Stretching zero-point energy of BeH₂

Consider the 2 bonds of BeH₂, leaving out all other motion: 1 and 2 are Be–H (1.329 Å, a = 1.37 Å⁻¹). With Δrᵢ a bond's extension and aᵢ its Morse parameter, let xᵢ = aᵢΔrᵢ ∈ ℝ, pᵢ = −i∂/∂xᵢ and yᵢ = 1 − exp(−xᵢ). Wilson's kinetic matrix and B3LYP/def2-TZVPP force constants, rounded and without couplings under 0.4%, give symmetric matrices g and f. In cm⁻¹, H = p·gp + y·fy, with

p·gp = 34.9(p₁² + p₂²) − 7p₁p₂,
y·fy = 32900(y₁² + y₂²).

Bound its lowest eigenvalue E. All claims are about this model, not about experiment.

Bounds, including any figure marked "at least" or "at most", are rounded outwards (lower ones down, upper ones up); within lower bounds, ε and d·η/2 are rounded up, and the bonds' energies down. The percentages below come from the printed numbers.

Uncoupled, each bond would be a Morse oscillator with energy √(gᵢᵢfᵢᵢ) − gᵢᵢ/4, in all 2·1062.821 = 2125.642. Since |2gᵢⱼpᵢpⱼ| ≤ ε(gᵢᵢpᵢ² + gⱼⱼpⱼ²) for ε = |gᵢⱼ|/√(gᵢᵢgⱼⱼ), and likewise for f, paying for the cross terms leaves the shares (0.899, 0.899) of the gᵢᵢ and (1, 1) of the fᵢᵢ. So E ≥ 2·1008.14 = 2016.28, and with one quantum in bond 1 the next level is at least 3985.52.

Completing a square with any vector field F(x) gives p·gp ≥ div F − F·g⁻¹F. Take F = N(y − η) for a matrix N with diagonal d, so that div F = Σdᵢ(1 − yᵢ), and put η = f⁻¹d/2. What remains is a quadratic form, and

E ≥ tr N − d·η/2 whenever f − Nᵀg⁻¹N ⪰ 0.

For N = diag(1016.3, 1016.3) that matrix has the pivots 3000, 12.4, and E ≥ 2032.6 − 15.70. The choice N = √(gf) makes the matrix vanish. Its trace is half the sum of the harmonic frequencies 2032.8, 2248.0, which before their rounding is at least 2140.388. It has d = (1070.19, 1070.19) and η = (0.0163, 0.0163), whose unrounded values give d·η/2 ≤ 17.407. A rounded version that passes the test exactly is N = [1070.19, −53.8; −53.8, 1070.19], which gives 2122.974.

From above, take the product of exp(−bᵢ(1 − mᵢ)xᵢ + bᵢyᵢ), with b = (30.7, 30.7) and means ⟨y⟩ = m = (0.0163, 0.0163). Its energy is 1053.97 (kinetic) + 1054.19 (variances) + 17.48 (m·fm). Ritz's method multiplies it by polynomials in y. Each distance below is to the best opposite bound, 2122.997518 or 2122.997521, relative to the anharmonic correction 17.407.

method | bound | distance | time
N diagonal | ≥ 2016.90 | 610% | 20 ms
N full (4 entries) | ≥ 2122.981 | 0.095% | 2 ms
degree 0 (1 function) | ≤ 2125.7 | 16% | 10 ms
degree 2 (6 functions) | ≤ 2123.030 | 0.19% | 10 ms
degree 4 (15 functions) | ≤ 2122.99765 | 0.00076% | 10 ms
degree 6 (28 functions) | ≤ 2122.997521 | 1.7×10⁻⁵% | 10 ms

Temple's inequality, with the variance 0.003066 at degree 6 and the next level's bound 3985.52, gives E ≥ 2122.997518. That beats the full N. So 2122.997518 ≤ E ≤ 2122.997521 for BeH₂, and the uncoupled value is too high by at least 2.6.

Relative to the diagonal, bonds 1 and 2 are coupled by −0.100 in g and 0 in f, and their y's have correlation −0.050 in the Ritz state. Ignoring it costs at most 110 from below (N diagonal) and at most 2.8 from above (a product).

For other masses, recalculate the full N, and the Ritz value at degree 6 with b and m adapted to the new g. A deuteron on bond 1 makes g₁₁ = 19.21 and 1848.872 ≤ E ≤ 1848.893.

Gaps and ratios use the printed bounds unless stated. Intermediate decimals and uncertified values are each rounded from full precision. The final lower bound is from Temple's inequality. The rounded N that is printed proves less.